The order of the levels of an algebraically screened charge

In the continuum in three dimensions, H = −½∇² + V(r) in atomic units, with V(r) = −1/(r(1 + 0.04r)³). A level's label starts with its number of radial nodes plus ℓ + 1. In what order do the lowest levels come, and how short a proof does each step have?

Bounds are rounded outwards (lower ones down, upper ones up), and each staircase's heights away from the curve that it bounds, sometimes with an extra margin. Gaps between levels come from the printed numbers.

At a fixed energy ε, w = √r times the radial function obeys w″ = Qw in the variable ln r, with Q = (ℓ + ½)² + 2r²(V − ε). By Sturm's theorem its zeros count the sector's levels below ε, and raising Q can only remove zeros. So a staircase above Q can prove that one level is below ε, and a staircase below Q that the next is above. The table lists consecutive levels from a validated integration, with the running number of states, not counting spin. It then gives the gap to the next level, between the middles of their intervals and relative to the lower one's binding energy, a separating ε, and the fewest steps found for the two staircases, with at most 60 each and round radii.

level | E between | states | gap | ε | steps
1s | −0.3929 and −0.3928 | 1 | 88% | −0.15 | 5 + 4
2s | −0.04576 and −0.04575 | 2 | 10% | – | none found
2p | −0.04105 and −0.04104 | 5 | 90% | −0.02 | 6 + 7
3s | −0.004219 and −0.004218 | 6 | 40% | – | none found
3p | −0.002541 and −0.002540 | 9 | 99% | −0.0008 | 13 + 10
4s | −0.00002891 and −0.00002890 | 10 | – | – | –

On a step of height ±k², let a be k times its length in ln r. Then y = w′/w becomes k(y + k tanh a)/(k + y tanh a) for +k², and k(y − k tan a)/(k + y tan a) for −k². A finite first step starts w at y = k, and the last step adds a zero if it's entered with y < −k. A wall is an infinitely high step, which starts w at zero or ends the count. Each row gives the radius where a step ends, its height (proved in interval arithmetic), a, the new y and the zeros so far. The proof itself uses unrounded a and y.

For 1s < −0.15, Q = 0.25 + 0.3r² − 2r/(1 + 0.04r)³, and a staircase above Q must give at least one zero:
r | height | a | y | zeros
0.36 | 0.26 | – | 0.5099 | 0
0.8 | −0.4 | 0.5050 | 0.1108 | 0
3.3 | −1.01 | 1.424 | −3.832 | 0
6.7 | 7.15 | 1.894 | 3.454 | 1
∞ | wall | – | – | 1

For 2s > −0.15, Q = 0.25 + 0.3r² − 2r/(1 + 0.04r)³, and a staircase below Q must give at most one zero:
r | height | a | y | zeros
0.105 | 0.04 | – | 0.2000 | 0
0.42 | −0.5 | 0.9803 | −0.6012 | 0
5 | −1.73 | 3.258 | −0.7975 | 1
∞ | 1.96 | – | k ≈ 1.400 | 1

For 2p < −0.02, Q = 2.25 + 0.04r² − 2r/(1 + 0.04r)³, and a staircase above Q must give at least one zero:
r | height | a | y | zeros
1.8 | 2.26 | – | 1.503 | 0
3.4 | −0.54 | 0.4674 | 0.5572 | 0
8.5 | −1.92 | 1.270 | −1.701 | 0
11.5 | 0.15 | 0.1171 | −3.393 | 0
18 | 8.14 | 1.278 | 52.55 | 1
∞ | wall | – | – | 1

For 3s > −0.02, Q = 0.25 + 0.04r² − 2r/(1 + 0.04r)³, and a staircase below Q must give at most two zeros:
r | height | a | y | zeros
0.095 | 0.06 | – | 0.2449 | 0
0.275 | −0.28 | 0.5624 | −0.06858 | 0
0.51 | −0.7 | 0.5168 | −0.5706 | 0
0.96 | −1.43 | 0.7564 | −3.090 | 0
12 | −4.61 | 5.423 | −0.2228 | 2
16.5 | −1.4 | 0.3768 | −0.7466 | 2
∞ | 3.92 | – | k ≈ 1.980 | 2

For 3p < −0.0008, Q = 2.25 + 0.0016r² − 2r/(1 + 0.04r)³, and a staircase above Q must give at least two zeros:
r | height | a | y | zeros
0.99 | 2.26 | – | 1.503 | 0
1.75 | 0.49 | 0.3988 | 0.9751 | 0
2.45 | −0.6 | 0.2606 | 0.5754 | 0
3.2 | −1.44 | 0.3205 | 0.1527 | 0
4.2 | −2.19 | 0.4024 | −0.4571 | 0
6.2 | −2.99 | 0.6734 | −2.328 | 0
19.5 | −4.05 | 2.306 | −0.04492 | 1
24.5 | −3.1 | 0.4019 | −0.8019 | 1
30 | −1.94 | 0.2821 | −1.447 | 1
37 | −0.41 | 0.1343 | −2.208 | 1
50 | 2.55 | 0.4808 | −3.909 | 1
86 | 12.12 | 1.888 | 8.045 | 2
∞ | wall | – | – | 2

For 4s > −0.0008, Q = 0.25 + 0.0016r² − 2r/(1 + 0.04r)³, and a staircase below Q must give at most three zeros:
r | height | a | y | zeros
0.075 | 0.1 | – | 0.3162 | 0
0.215 | −0.17 | 0.4342 | 0.09222 | 0
0.37 | −0.46 | 0.3682 | −0.1610 | 0
0.63 | −0.92 | 0.5105 | −0.7705 | 0
1.05 | −1.61 | 0.6482 | −3.206 | 0
3.6 | −4.54 | 2.625 | −1.077 | 1
28.5 | −6.93 | 5.447 | 1.266 | 3
41 | −4.27 | 0.7515 | −0.4226 | 3
58 | −1.52 | 0.4277 | −1.167 | 3
∞ | 2.46 | – | k ≈ 1.568 | 3